Energy bounds for the spin-1 Heisenberg–Ising chain with Thue–Morse bonds

An infinite chain has spins Sₙ of length 1 (ħ = 1). A bond of type A adds 0.5 Sₙ·Sₙ₊₁ to H, and one of type B adds SᶻₙSᶻₙ₊₁. The letters are those of the infinite word that A → AB, B → BA generates. Bound the ground-state energy per site, e.

Bounds are rounded outwards (lower ones down, upper ones up). Gaps come from the printed bounds.

The word begins ABBABAABBAABABBABAABABBA. The letter counts transform by [[1, 1], [1, 1]], with leading eigenvalue 2, so A and B have frequencies 1/2 and 1/2. Counting longer words in the substituted ones gives theirs likewise. Share each term equally among the windows of three spins that hold it. H is the sum of the windows' operators, so e is at least the mean of their lowest levels.

bonds | frequency | operator | lowest level
AA | 1/6 | 0.25 S₁·S₂ + 0.25 S₂·S₃ | −0.75
AB | 1/3 | 0.25 S₁·S₂ + 0.5 Sᶻ₂Sᶻ₃ | −0.8309
BA | 1/3 | 0.5 Sᶻ₁Sᶻ₂ + 0.25 S₂·S₃ | −0.8309
BB | 1/6 | 0.5 Sᶻ₁Sᶻ₂ + 0.5 Sᶻ₂Sᶻ₃ | −1

So e ≥ −0.8456.

On four spins equal shares give −0.8364. Shares may depend on the word, if they still add up along the chain. These optimized and rounded ones do better:

bonds | frequency | operator | lowest level
AAB | 1/6 | 0.1 S₁·S₂ + 0.2 S₂·S₃ + 0.2 Sᶻ₃Sᶻ₄ | −0.6126
ABA | 1/6 | 0.2 S₁·S₂ + 0.6 Sᶻ₂Sᶻ₃ + 0.2 S₃·S₄ | −1.1130
ABB | 1/6 | 0.2 S₁·S₂ + 0.8 Sᶻ₂Sᶻ₃ | −1.0394
BAA | 1/6 | 0.2 Sᶻ₁Sᶻ₂ + 0.2 S₂·S₃ + 0.1 S₃·S₄ | −0.6126
BAB | 1/6 | 0.2 Sᶻ₁Sᶻ₂ + 0.1 S₂·S₃ + 0.2 Sᶻ₃Sᶻ₄ | −0.5197
BBA | 1/6 | 0.8 Sᶻ₂Sᶻ₃ + 0.2 S₃·S₄ | −1.0394

So e ≥ −0.8228.

On five spins equal shares give −0.8271. These optimized and rounded ones do better:

bonds | frequency | operator | lowest level
AABA | 1/12 | 0.1 S₁·S₂ + 0.25 S₂·S₃ + 0.5 Sᶻ₃Sᶻ₄ + 0.15 S₄·S₅ | −1.1395
AABB | 1/12 | 0.1 S₁·S₂ + 0.4 S₂·S₃ + Sᶻ₃Sᶻ₄ | −1.6252
ABAA | 1/12 | 0.15 S₁·S₂ + 0.5 Sᶻ₂Sᶻ₃ + 0.25 S₃·S₄ + 0.1 S₄·S₅ | −1.1395
ABAB | 1/12 | 0.15 S₁·S₂ + 0.5 Sᶻ₂Sᶻ₃ + 0.1 S₃·S₄ | −0.8054
ABBA | 1/6 | 0 | 0
BAAB | 1/6 | 0 | 0
BABA | 1/12 | 0.1 S₂·S₃ + 0.5 Sᶻ₃Sᶻ₄ + 0.15 S₄·S₅ | −0.8054
BABB | 1/12 | 0.25 S₂·S₃ + Sᶻ₃Sᶻ₄ | −1.2993
BBAA | 1/12 | Sᶻ₂Sᶻ₃ + 0.4 S₃·S₄ + 0.1 S₄·S₅ | −1.6252
BBAB | 1/12 | Sᶻ₂Sᶻ₃ + 0.25 S₃·S₄ | −1.2993

So e ≥ −0.8116.

From above, cut the chain into blocks in symmetrized ground states, so that cut bonds average to zero. For example, open blocks have ground energies −1.000 for A, −1.000 for B, −2.369 for AAB, −2.394 for ABA, −2.662 for ABB and −2.599 for BAB. Optimized cuts give e ≤ −0.49999 for blocks of up to 2 spins, −0.628 for 4, −0.702 for 6, −0.722 for 8 and −0.745 for 10. With up to six, the main blocks are ABABB (34% of the spins), ABBAB (22%) and BAABB (17%). After 10 substitutions A and B become blocks of 1024 and 1024 spins that tile the chain with the frequencies of A and B. On them, matrix-product states of bond dimension 16 have energies of at most −827.10 and −826.81, so the mean energy over the mean length gives e ≤ −0.80757.

In the optimized lower bounds below, each window may pass to the next any operator on their common spins, which can beat the shares printed above. A gap is the distance to −0.80757, as a fraction of |e| ≈ 0.80757.

spins | words | equal shares | gap | optimized | gap | time
3 | 4 | −0.8456 | 4.7% | −0.829 | 2.7% | 0.2 s
4 | 6 | −0.8364 | 3.6% | −0.8105 | 0.36% | 0.8 s
5 | 10 | −0.8271 | 2.4% | −0.80846 | 0.11% | 14 s

Hence −0.80846 ≤ e ≤ −0.80757. The lower bound comes from the optimized windows of five spins in this table, by a separate certificate that is not printed.